Sturmian bounds for HeH₄⁵⁺ as a piece of the simple cubic lattice

Nuclei 1–5, of charges 1, 1, 2, 1, 1, are fixed at (0,1,0), (1,0,0), (1,1,0), (1,1,1) and (1,1,2), in units of 1.2. An electron in ℝ³, at distances r₁, …, r₅ from them, has H = −½Δ − 1/r₁ − 1/r₂ − 2/r₃ − 1/r₄ − 1/r₅ in atomic units. We enclose its ground energy E.

Bounds are rounded outwards (lower ones down, upper ones up), and the ratios Mv/v up for E's lower bound and down for its upper one. Gaps and percentages of −E come from the printed bounds.

The point group Cs makes the sites within {1,2} equivalent. The table gives the distances Rᵢⱼ, the potential of the other charges Zⱼ, and ⟨H⟩ (rounded up) in each nucleus's own 1s orbital. Distances, overlaps and matrices are shown rounded, but used unrounded.
site | to 1 | to 2 | to 3 | to 4 | to 5 | Σ Zⱼ/Rᵢⱼ | 1s energy
1 | 0 | 1.70 | 1.2 | 1.70 | 2.68 | 3.22 | −3.27
3 | 1.2 | 1.2 | 0 | 1.2 | 2.4 | 2.92 | −4.84
4 | 1.70 | 1.70 | 1.2 | 0 | 1.2 | 3.68 | −3.57
5 | 2.68 | 2.68 | 2.4 | 1.2 | 0 | 2.41 | −2.70
Site 3 gives E ≤ −4.84, and merging all 6 units of charge gives E ≥ −18.

In the inner product of −½Δ + k²/2, k/rᵢ = Σₙ Pᵢₙ/n, where Pᵢₙ projects on the n² Sturmians of shell n about site i (hydrogen orbitals, all with exponent k). So H ≥ −k²/2 exactly when K = Σ ZᵢPᵢₙ/n is at most k (Birman–Schwinger). Past shell N, replacing 1/n by 1/(N+1) raises K and gives a lower bound on E, while replacing it by 0 gives an upper bound. As Σₙ Pᵢₙ = 1, either leaves a finite matrix.

For N = 1, K ≤ 3 + ½Σ ZᵢPᵢ₁, and that sum's nonzero eigenvalues are those of Mᵢⱼ = S(Rᵢⱼ)Zⱼ, with the overlap S(R) = (1+kR)e^(−kR). For a positive v, the top one lies between the least and greatest (Mv)ᵢ/vᵢ (Collatz–Wielandt). At k = 4.1, S(1.2) = 0.043, S(1.70) = 0.0076, S(2.4) = 0.00058 and the rest are under 0.0005. Here are M, with its columns summed over equivalent sites, and a v:
M | 1,2 | 3 | 4 | 5 | v | Mv/v
1 | 1.008 | 0.086 | 0.008 | <0.001 | 1 | 1.102
3 | 0.086 | 2 | 0.043 | 0.001 | 1 | 2.131
4 | 0.015 | 0.086 | 1 | 0.043 | 1 | 1.145
5 | <0.001 | 0.001 | 0.043 | 1 | 1 | 1.045
So K ≤ 3 + 2.131/2 ≤ 4.1, and E ≥ −8.405.
For the upper bound, K ≥ Σ ZᵢPᵢ₁. At k = 2.3, S(1.2) = 0.238, S(1.70) = 0.099, S(2.4) = 0.026 and S(2.68) = 0.015. Here are M, with its columns summed over equivalent sites, and a v:
M | 1,2 | 3 | 4 | 5 | v | Mv/v
1 | 1.099 | 0.476 | 0.099 | 0.015 | 3 | 2.308
3 | 0.476 | 2 | 0.238 | 0.026 | 7 | 2.305
4 | 0.198 | 0.476 | 1 | 0.238 | 3 | 2.308
5 | 0.030 | 0.052 | 0.238 | 1 | 0 | –
So K reaches 2.305 ≥ 2.3, and E ≤ −2.645.

More shells, with k tuned, give these bounds in interval arithmetic. Only functions invariant under Cs are needed, as the ground state is positive.
N | functions | tail 6/(N+1) | lower | upper | gap/(−E) | time
1 | 4 | 3 | −8.03 | −2.66 | 108% | 50 ms
2 | 17 | 2 | −5.85 | −3.69 | 43% | 40 ms
3 | 44 | 3/2 | −5.31 | −4.41 | 18% | 40 ms
4 | 90 | 6/5 | −5.14 | −4.71 | 8.6% | 60 ms
6 | 259 | 6/7 | −5.05 | −4.92 | 2.6% | 0.1 s
8 | 564 | 2/3 | −5.022 | −4.967 | 1.1% | 0.6 s
12 | 1742 | 6/13 | −5.009 | −4.989 | 0.40% | 5.3 s
From N = 8 to 12 the gap falls like N^−2.5. The upper bound passes site 3's −4.84 by N = 6. An uncertified Ritz calculation in 260 Gaussians gives −5.001.

A cut only misprices the weight beyond it. Here, uncertified, are the N = 12 trial state's weights ⟨Pᵢₙ⟩ in percent, the Gaussians' ⟨1/rᵢ⟩ = −∂E/∂Zᵢ, and the same derivative of the N = 2 lower bound.
site | n=1 | 2 | 3 | 4 | 5 | 6 | 7 | n>7 | ⟨1/rᵢ⟩ | at N=2
1 | 7.7 | 27.2 | 39.2 | 15.7 | 3.3 | 2.0 | 1.2 | 3.7 | 0.883 | 1.14
3 | 75.7 | 20.6 | 2.9 | 0.3 | 0.3 | 0.1 | <0.1 | 0.1 | 1.96 | 2.93
4 | 10.8 | 28.7 | 36.7 | 13.6 | 3.5 | 1.9 | 1.2 | 3.6 | 0.938 | 1.14
5 | 0.2 | 1.8 | 8.8 | 22.1 | 28.1 | 16.6 | 6.5 | 15.9 | 0.451 | 1.00
So ⟨−½Δ⟩ ≈ −5.001 + 2×0.883 + 2×1.96 + 0.938 + 0.451 ≈ 2.1. Cutting only some sites from 8 shells to 2 drops the lower bound from −5.022 to −5.356 for {5} (6.7% of −E), −5.224 for {1,2} (4.0%), −5.107 for {4} (1.7%) and −5.028 for {3} (0.12%).

Multiplying every length by t, at N = 8, with the nuclear repulsion U ≥ 9.179/t:
t | E | gap/(−E) | E + U at least
0.25 | [−10.6552, −10.6456] | 0.090% | 26.0
0.5 | [−7.505, −7.486] | 0.25% | 10.8
0.75 | [−5.942, −5.909] | 0.56% | 6.29
1 | [−5.022, −4.967] | 1.1% | 4.15
1.25 | [−4.432, −4.345] | 2.0% | 2.91
1.5 | [−4.04, −3.90] | 3.6% | 2.07
2 | [−3.57, −3.32] | 7.5% | 1.01
E rises with t (Lieb–Simon), so each row's lower bound holds out to the next, starting from −18 at t = 0. That keeps E + U above He⁺'s −2 for all t ≤ 2.